Contact forces on a line: energy bounds for AABBC with masses 6 : 1 : 6

Particles on a continuous line, at zero total momentum, have H = Σpᵢ²/2mᵢ − Σgᵢⱼ δ(xᵢ − xⱼ), with ħ = 1, masses m_A = 6, m_B = 1 and m_C = 6, and couplings g_AA = 1, g_AB = 2, g_AC = −1, g_BB = 1 and g_BC = 4. Like particles are bosons. Bound the bottom E of the spectrum of AABBC, and test its stability.

Bounds given as decimals are rounded outwards (lower ones down, upper ones up), and decimal values of ε down. Percentages come from the printed numbers.

Pairs. If the kinetic energy is shared out as Σaᵢⱼpᵢⱼ², with pᵢⱼ conjugate to xᵢ − xⱼ, each attractive pair contributes at least −g²/4a. With μ the reduced mass, the naive a = 1/(8μ) drops the pairs' overall motion, and Hall and Post's a = (mᵢ + mⱼ)/(2μΣm) does not. Their optimized version also mixes spectators' momenta into each pᵢⱼ (particles are numbered alphabetically). Percentages are gaps to the best upper bound, relative to its size.
The attractive pairs AA, AB, BB and BC get a = (1/24, 7/48, 1/4, 7/48) and E ≥ −6 + 4 × (−48/7) − 1 + 2 × (−192/7) = −625/7 (195%), or a = (1/10, 49/240, 1/10, 49/240) and E ≥ −5/2 + 4 × (−240/49) − 5/2 + 2 × (−960/49) = −3125/49 (111%). With p₁₂ = (p₁ − p₂)/2, p₁₃ = (p₁ − p₃)/2 + (3/16)p₂ + (27/160)p₄ + (7/80)p₅, p₃₄ = (p₃ − p₄)/2 and p₃₅ = (p₃ − p₅)/2 − (27/134)(p₁ + p₂) − (20/67)p₄, the shares can be a = (0.083369, 0.21300, 0.12659, 0.38609), rounded down, and E ≥ −44.48 (47%).

Orderings. Cut space into the orderings of the particles, and split each contact's g into shares y and y′ for the two orderings that meet there. In one ordering, give the particles numbers u that step up by y from left to right. Completing the squares |∂ᵢΨ + 2mᵢuᵢΨ|², with Σmu shifted to 0, absorbs those shares and leaves the energy ε = −2[Σmu² − (Σmu)²/Σm], so E ≥ min ε. One choice is y = g/2. Another is Barta's, 2mᵢuᵢ = −∂ᵢ ln ψ for ψ = exp(−Σκᵢⱼ|xᵢ − xⱼ|) with κ = μg, and then ε is ψ's local energy. Mirror images are counted together.
Here κ = 3 (AA), 12/7 (AB), −3 (AC), 1/2 (BB) and 24/7 (BC).
ordering | ε for y = g/2 | 2mu from ψ | its ε
AABBC | −4579/40 | −24/7, 18/7, −1/2, 1/2, 6/7 | −1.85
AABCB | −1189/10 | −24/7, 18/7, −1/2, −6, 103/14 | −31.72
AACBB | −143/8 | −24/7, 18/7, −90/7, 89/14, 103/14 | −62.58
ABABC | −782/5 | −24/7, −55/14, 6, 1/2, 6/7 | −11.89
ABACB | −1459/40 | −24/7, −55/14, 6, −6, 103/14 | −41.77
ABBAC | −1699/40 | −24/7, −55/14, −41/14, 66/7, 6/7 | −20.46
ABBCA | −3571/40 | −24/7, −55/14, −41/14, 48/7, 24/7 | −17.89
ABCAB | −551/8 | −24/7, −55/14, 0, 0, 103/14 | −35.77
ABCBA | −232 | −24/7, −55/14, 0, 55/14, 24/7 | −487/28
ACABB | −331/40 | −24/7, −48/7, −24/7, 89/14, 103/14 | −53.15
ACBAB | −781/10 | −24/7, −48/7, 41/14, 0, 103/14 | −145/4
BAABC | −3859/40 | −103/14, 0, 6, 1/2, 6/7 | −121/4
BAACB | −57/5 | −103/14, 0, 6, −6, 103/14 | −60.13
BABAC | −349/10 | −103/14, 0, −41/14, 66/7, 6/7 | −1087/28
BACAB | −7 | −103/14, 0, 0, 0, 103/14 | −54.13
BBAAC | −379/40 | −103/14, −89/14, 24/7, 66/7, 6/7 | −55.72
Halving is limited by ABCBA, where u = (0, 1, 3, 5, 6) and E ≥ −2[296 − 60²/20] = −232 (667%). Barta's choice is limited by AACBB, and gives E ≥ −62.58 (107%).

Best shares. Maximizing min ε, with y + y′ ≥ g at each contact, is a convex problem, whose solution is rounded here. The last column compares its multipliers with the orderings' probabilities in the best one-term trial state, each rounded so that they add up to 1.
ordering | y | ε | probability
AABBC | 0.5, 0.07, 0.5, 1.18 | −33.79 | 0.042 / 0.099
AABCB | 0.5, −0.2, 0.99, 2.82 | −33.99 | 0.102 / 0.124
AACBB | 0.5, −0.94, 3.01, 0.5 | −33.79 | 0.132 / 0.080
ABABC | −0.72, 1.93, −0.09, 1.02 | −34.05 | 0.043 / 0.065
ABACB | −0.68, 2.2, −0.97, 2.98 | −33.89 | 0.103 / 0.082
ABBAC | −0.5, 0.5, 2.09, −0.79 | −33.84 | 0.034 / 0.039
ABBCA | −0.82, 0.5, 2.12, −0.21 | −33.91 | 0.016 / 0.042
ABCAB | −1.06, 2.01, −0.03, 2.98 | −33.89 | 0.034 / 0.058
ABCBA | −0.98, 1.88, 1.88, −0.98 | −33.58 | 0.010 / 0.025
ACABB | −0.34, −0.06, 2.91, 0.5 | −33.92 | 0.030 / 0.045
ACBAB | −0.24, 1.99, −0.91, 2.82 | −33.96 | 0.030 / 0.049
BAABC | 2.72, 0.5, 0.01, 0.91 | −33.85 | 0.082 / 0.076
BAACB | 2.68, 0.5, −0.81, 3.09 | −33.83 | 0.172 / 0.095
BABAC | 2.5, −0.56, 1.99, −0.76 | −33.96 | 0.069 / 0.045
BACAB | 3.06, −0.19, −0.19, 3.06 | −33.82 | 0.025 / 0.034
BBAAC | 0.5, 2.56, 0.5, −0.66 | −33.86 | 0.076 / 0.042
So E ≥ −34.05, and with six decimals in y, E ≥ −33.87 (12%, 0.1 s).

Upper bounds. The state exp(−Σ c × gap between neighbours) is continuous if each rate c depends only on the two groups that the gap separates, and an ordering then has weight Π1/c, as does its mirror image.
Barta's ψ has c = 24/7 (A|ABBC), 103/14 (B|AABC), 6/7 (C|AABB), 6/7 (AA|BBC), 103/14 (AB|ABC), 72/7 (AC|ABB), 96/7 (BB|AAC) and 19/14 (BC|AAB), and the weighted mean of its unrounded ε gives E ≤ −8.39. Rates (7.3, 6.3, 7.9, 7.3, 11, 13, 12, 7.8) give −29.05, and a sum of six such terms gives −30.23 (13 s).

Result. The same method bounds the fragments, whose energies are the break-up thresholds. For the whole cluster, −33.87 ≤ E ≤ −30.23. The thresholds obey E(ABBC) ≥ −22.73, E(BBC) + E(AA) ≥ −17.20, E(AABC) ≥ −15.92 and E(AABB) ≥ −14.26, and the rest are no lower than the last, so AABBC is stable by at least 7.5.